Casimir inequalities for the spin-(½, 2) Heisenberg chain

Each cell n ∈ ℤ has spins aₙ and bₙ of lengths ½ and 2 (ħ = 1), and

H = Σₙ [aₙ·bₙ + bₙ·aₙ₊₁].

Bound the ground-state energy per cell, e, in exact rationals by adding angular momenta.

Bounds and percentage ranges are rounded outwards (lower ends down, upper ends up), but a fraction's decimal after ≈ is rounded to the nearest. The gap and percentages come from the printed bounds.

Averaged over n, let x = ⟨aₙ·bₙ + bₙ·aₙ₊₁⟩/2, so that e = 2x. A block here is two groups of spins, with one coupling inside each and one between them. The pairs in a group of total length A add up to [A(A + 1) − Σs(s + 1)]/2, and groups of lengths A ≥ B have a scalar product in [−B(A + 1), AB]. A block's lowest level, averaged over its images under the lattice's symmetries, is a linear inequality on the means, and a linear program combines these.

Single bonds give x ≥ −3/2, so e ≥ −3.

Blocks of three spins:
- a₂·(b₁ + b₂) ≥ −½×(4 + 1), so x ≥ −5/4 (the last optimum had −3/2).
Then e = 2x ≥ −5/2 = −2.5. An optimal point is x = −5/4. Such blocks of four, five or six gain nothing in x alone.

All two-group blocks of up to six among seven consecutive spins (ordered a₁, b₁, a₂, …), with 9 unknowns, stay at −5/2.

From above, take products of blocks in which two groups at full length are coupled to their least total spin. The projection theorem gives the moments, and a bond between blocks has their product. Periods of 1, 2, 3 and 4 cells were searched.
- Single spins, repeated every cell: point a₁ up and b₁ down. Then x = −1, so e ≤ −2.
- Pairs, repeated every cell: couple b₁ with a₁ to total spin 3/2, pointing up, so that ⟨a₁·b₁⟩ = −3/2, ⟨bᶻ₁⟩ = 9/5 and ⟨aᶻ₁⟩ = −3/10. Then x = (−3/2 − 27/50)/2 = −51/50, so e ≤ −51/25 = −2.04.
- Up to five spins, repeated every two cells: couple b₁ + b₂ (spin 4) with a₁ + a₂ (spin 1) to total spin 3, pointing up, so that, for example, ⟨a₁·b₁⟩ = −5/4, ⟨bᶻ₁⟩ = 15/8 and ⟨aᶻ₁⟩ = −3/8. Then x = (−3×5/4 − 45/64)/4 = −285/256, so e ≤ −285/128 ≈ −2.2266.

Numerically, locally translation-invariant density matrices on 7 spins certify e ≥ −2.47463 (2 s for the best cluster tried), and a matrix-product state of bond dimension 16 certifies e ≤ −2.47427 (0.5 s). The gap between the rational bounds −5/2 and −285/128 is 0.273, about 11% of |e| ≈ 2.47427. By the numerical bounds, the rational lower bound's own error is 9 to 10% of that gap.

The matrix-product state has x = −1.237 (uncertified).